Weighted Anderson clusters for the spin-½ Heisenberg para-phenylene chain

Each cell n ∈ ℤ has spins aₙ, bₙ, cₙ, dₙ, fₙ and gₙ of length ½ (ħ = 1), and

H = Σₙ [aₙ·bₙ + aₙ·cₙ + bₙ·dₙ + cₙ·fₙ + dₙ·gₙ + fₙ·gₙ + 0.5 gₙ·aₙ₊₁].

Bound the ground-state energy per cell, e, by sharing each coupling among its copies in a finite cluster, equally and then optimally.

Gaps and percentage ranges come from the printed, rounded bounds, and the ranges are rounded outwards (lower ends down, upper ends up).

If the translates of K add up to H, then e is at least K's lowest level. All bounds are verified and rounded outwards. On the consecutive sites a₁, b₁, c₁, d₁, f₁, g₁, a₂ (written a₁…a₂), equal shares give

K = a₁·b₁ + a₁·c₁ + b₁·d₁ + c₁·f₁ + d₁·g₁ + f₁·g₁ + (1/2) g₁·a₂.

The sectors of K begin at −2.8603 for total spin ½ (14 multiplets), −2.107 for 3/2 (14), −0.438 for 5/2 (6) and 1.625 for 7/2 (1). So e ≥ −2.861.

On f₁…a₃, equal shares give

K = a₂·b₂ + a₂·c₂ + b₂·d₂ + c₂·f₂ + d₂·g₂ + (1/2) (f₁·g₁ + f₂·g₂) + (1/4) (g₁·a₂ + g₂·a₃).

The sectors of K begin at −3.007 for total spin ½ (42 multiplets), −2.514 for 3/2 (48), −1.836 for 5/2 (27), −0.323 for 7/2 (8) and 1.625 for 9/2 (1). So e ≥ −3.007.

The lowest multiplet has ⟨f₁·g₁⟩ = −0.74 and ⟨f₂·g₂⟩ = −0.30; ⟨g₁·a₂⟩ = −0.07 and ⟨g₂·a₃⟩ = −0.14. To first order, moving part of a positive coupling to a copy with a higher mean raises the level. Optimizing and rounding gives

K = a₂·b₂ + a₂·c₂ + b₂·d₂ + c₂·f₂ + d₂·g₂ + 0.02 f₁·g₁ + 0.98 f₂·g₂ + 0.26 g₁·a₂ + 0.24 g₂·a₃.

The sectors of K begin at −2.843 for total spin ½, −2.809 for 3/2, −2.079 for 5/2, −0.416 for 7/2 and 1.625 for 9/2. So e ≥ −2.843.

Matrix-product states of bond dimension χ give e ≤ −2.316 (χ = 2), −2.777 (χ = 4), −2.8261 (χ = 8) and −2.8265 (χ = 16 to 48). For 13 of the 36 clusters tried, picked by their results, the table has the lower bound with equal shares, that level's total spin, and the bound with optimized shares. A gap is the distance to −2.8265 as a fraction of |e| ≈ 2.8265.

cluster | spins | states | equal shares | total spin | gap | optimized | gap | time
a₁…a₂ | 7 | 128 | −2.861 | ½ | 1.2% | −2.861 | 1.2% | 0.02 s
a₁…b₂ | 8 | 256 | −3.018 | 0 | 6.8% | −2.861 | 1.2% | 0.04 s
b₁…c₂ | 8 | 256 | −2.979 | 1 | 5.4% | −2.979 | 5.4% | 0.02 s
c₁…d₂ | 8 | 256 | −3.256 | 0 | 15% | −3.256 | 15% | 0.02 s
d₁…f₂ | 8 | 256 | −2.979 | 1 | 5.4% | −2.979 | 5.4% | 0.02 s
f₁…g₂ | 8 | 256 | −3.018 | 0 | 6.8% | −2.861 | 1.2% | 0.04 s
g₁…a₃ | 8 | 256 | −2.849 | 0 | 0.80% | −2.849 | 0.80% | 0.02 s
f₁…a₃ | 9 | 512 | −3.007 | ½ | 6.4% | −2.843 | 0.58% | 0.07 s
d₁…a₃ | 10 | 1024 | −2.888 | 1 | 2.2% | −2.837 | 0.37% | 0.08 s
a₁…f₂ | 11 | 2048 | −2.883 | ½ | 2.0% | −2.8337 | 0.25% | 0.1 s
a₁…g₂ | 12 | 4096 | −2.855 | 0 | 1.0% | −2.8337 | 0.25% | 0.2 s
a₁…a₃ | 13 | 8192 | −2.844 | ½ | 0.62% | −2.8289 | 0.085% | 0.4 s
g₁…a₄ | 14 | 16384 | −2.8345 | 0 | 0.28% | −2.8286 | 0.074% | 1 s

So −2.8286 ≤ e ≤ −2.8265. The lower bound comes from the row g₁…a₄, whose shares are listed below. Optimized, a₁…f₂ already beats the −2.8345 of 14 spins with equal shares. The cluster c₁…d₂, which cuts a₁·c₁, b₁·d₁ on the left and c₂·f₂, d₂·g₂ on the right, leaves an optimized gap of 0.4295, which is 19 times the 0.0225 of g₁…a₃, which cuts d₁·g₁, f₁·g₁ on the left and a₃·b₃, a₃·c₃ on the right.

On g₁…a₄, the rounded shares below, listed from left to right, prove e ≥ −2.8286. At the optimum, some state of the lowest level gives all copies of a term one mean. The means are uncertified.

term | copies' means at equal shares | new shares | common mean at the optimum | trial state
aₙ·bₙ | −0.45, −0.46 | 0.31, 0.69 | −0.457 | −0.459
aₙ·cₙ | −0.45, −0.46 | 0.31, 0.69 | −0.457 | −0.459
bₙ·dₙ | −0.47, −0.47 | 0.5, 0.5 | −0.471 | −0.470
cₙ·fₙ | −0.47, −0.47 | 0.5, 0.5 | −0.472 | −0.470
dₙ·gₙ | −0.46, −0.45 | 0.7, 0.3 | −0.457 | −0.459
fₙ·gₙ | −0.46, −0.45 | 0.7, 0.3 | −0.457 | −0.459
gₙ·aₙ₊₁ | −0.17, −0.08, −0.17 | 0.07, 0.36, 0.07 | −0.112 | −0.100

The classical energy is −1.625, so fluctuations deepen it by 73.9 to 74.1%. Linear spin-wave theory gives −2.6403, above [−2.8286, −2.8265].

With coupling J on gₙ·aₙ₊₁, the cluster f₁…a₃ has these rounded best shares. The upper bounds use χ ≤ 16.

J | equal-share bound | shares of fₙ·gₙ | gₙ·aₙ₊₁ | e ≥ | e ≤
0.25 | −2.988 | 0, 1 | 0.125, 0.125 | −2.8133 | −2.8083
0.75 | −3.042 | 0.1, 0.9 | 0.4, 0.35 | −2.902 | −2.859
1 | −3.096 | 0.1, 0.9 | 0.5, 0.5 | −2.976 | −2.907
1.5 | −3.264 | 0.25, 0.75 | 1, 0.5 | −3.194 | −3.063